Freezing one spin at a time: a lower bound for an acyclic C₁₃H₁₅ anion in the Hubbard model

The neutral parent is C₁₃H₁₅, with the SMILES [CH2]C(=C)C(C=C([CH2])[CH2])=C(C=C)C=C. Its 13 carbons, numbered in that order, have one π orbital each, and the 12 bonds are 1–2–3, 4–5–6–7, 9–10–11, 12–13, 2–4, 4–9, 6–8 and 9–12. The Hamiltonian is H = −t Σ hᵢⱼ + U Σ nᵢ↑nᵢ↓, where hᵢⱼ = Σσ (c†ᵢσ cⱼσ + h.c.) hops along a bond. Here t = 1 and U = 3, so energies are in units of t.

We bound E₀, the lowest energy of this finite lattice model with 14 π electrons, from below using only 13×13 matrices.

Bounds are rounded outwards (lower ones down, upper ones up), unless marked “about”. Gaps and percentages come from the printed numbers.

The Hückel levels are ±2.2552, ±1.7321, ±1.5582, ±1, ±0.6970 and 0 (three times), so 14 free electrons leave an open shell, with four in the three orbitals at 0. Minimizing the one-body part and the interaction separately gives about −11.49. From above, the best determinant found, with Sᶻ = 1, gives −4.730 and a matrix-product state of bond dimension 200 gives E₀ ≤ −5.973, a correlation energy of 1.243.

Every multiplet has a state with seven electrons of each spin. Write H = H↑ + H↓, where H↑ has the up spins' one-body terms and half of the interaction. The down electrons don't move in H↑ (a Falicov–Kimball model), so its minimum is found by freezing them on seven atoms, raising those by 1.5, and filling the lowest seven levels. H↓ has the same minimum. There are 1,716 patterns, in 560 symmetry classes, and all were bounded in interval arithmetic in 0.06 s. These are the lowest eight and the highest two. A bond is cut if just one of its ends holds a frozen electron.

frozen on | equivalent patterns | bonds cut | moving electrons there | energy ≥
{1, 2, 3, 4, 6, 10, 12} | 1 | 9 | 1.97 | −3.5925
{1, 3, 4, 6, 9, 10, 12} | 1 | 9 | 1.99 | −3.5187
{2, 4, 5, 6, 9, 11, 13} | 1 | 8 | 2.02 | −3.4938
{2, 5, 6, 7, 8, 10, 12} | 1 | 8 | 2.00 | −3.4676
{1, 2, 3, 4, 6, 11, 12} | 2 | 8 | 2.03 | −3.4609
{1, 3, 4, 5, 6, 10, 12} | 1 | 10 | 2.05 | −3.4589
{2, 4, 6, 7, 8, 10, 12} | 1 | 9 | 2.08 | −3.4491
{1, 3, 4, 6, 10, 11, 12} | 2 | 11 | 2.08 | −3.4443
{1, 3, 5, 7, 8, 11, 13} | 1 | 8 | not unique | −2.4272
{1, 3, 7, 8, 10, 11, 13} | 2 | 6 | 2.23 | −2.3977

With {1, 2, 3, 4, 6, 10, 12} frozen, the filled levels are −1.514, −1.137, −0.500 (twice), 0 (twice) and 0.059, and the next is 1.500. Before rounding, the filled levels add up to the table's first energy, so E₀ ≥ 2×(−3.5925) = −7.1850. That closes 78% of the distance from −11.49 to the upper bound and leaves 98% of the correlation energy.

Nothing yet makes the frozen and the moving electrons share one density, as the two spins do at Sᶻ = 0 in any multiplet. Adding Σ wᵢ(nᵢ↑ − nᵢ↓) to H↑ and subtracting it from H↓ leaves H unchanged, and keeps the halves mirror images. A moving electron now pays wᵢ and a frozen one −wᵢ. The table gives mean densities per spin and atom for the pattern above, each rounded on its own, and tuned values of w, with w₁ = 0.

equivalent atoms | frozen | moving | trial state | w
1, 3 | 1 | 0.21 | 0.51 | 0
2 | 1 | 0.51 | 0.51 | −0.18
4 | 1 | 0.27 | 0.55 | −0.16
5 | 0 | 0.81 | 0.57 | −0.08
6 | 1 | 0.29 | 0.52 | −0.2
7, 8 | 0 | 0.89 | 0.52 | 0
9 | 0 | 0.76 | 0.60 | −0.14
10, 12 | 1 | 0.24 | 0.54 | −0.17
11, 13 | 0 | 0.84 | 0.55 | −0.08

lowest patterns now | bonds cut | filled levels' sum ≥ | Σw over the pattern | energy ≥
{2, 5, 7, 8, 9, 10, 12} | 10 | −4.0555 | −0.74 | −3.3155
{1, 2, 3, 5, 7, 9, 11} | 8 | −3.7954 | −0.48 | −3.3154
{2, 4, 5, 7, 8, 10, 12} | 10 | −4.0729 | −0.76 | −3.3129
{1, 3, 4, 5, 6, 10, 12} | 10 | −4.0923 | −0.78 | −3.3123
{1, 2, 5, 7, 8, 10, 12} | 10 | −3.9105 | −0.6 | −3.3105
{1, 3, 4, 6, 9, 11, 12} | 10 | −4.0599 | −0.75 | −3.3099

So E₀ ≥ 2×(−3.3155) = −6.6310, and the gap shrinks by 46%, to 53% of the correlation energy. For other U and electron numbers N the same steps give:

U | N | a lowest pattern at w = 0 | bonds cut | E₀ ≥ | with tuned w | E₀ ≤ (determinant)
−4 | 14 | {2, 5, 7, 8, 9, 11, 13} | 12 | −35.904 | −35.696 | −33.542
0.5 | 14 | {1, 2, 3, 4, 6, 10, 12} | 9 | −13.039 | −12.918 | −12.719
2 | 14 | {1, 2, 3, 4, 6, 10, 12} | 9 | −9.287 | −8.856 | −7.632
4 | 14 | {1, 2, 3, 4, 6, 10, 12} | 9 | −5.315 | −4.677 | −2.413
8 | 14 | {1, 2, 3, 4, 6, 10, 12} | 9 | 0.805 | 1.440 | 4.006
16 | 14 | {1, 2, 3, 4, 6, 10, 12} | 9 | 10.464 | 10.896 | 13.127
3 | 12 | {5, 7, 8, 9, 11, 13} | 9 | −10.185 | −9.631 | −7.730
3 | 16 | {2, 4, 6, 9, 10, 11, 12, 13} | 6 | −2.768 | −1.526 | 0.159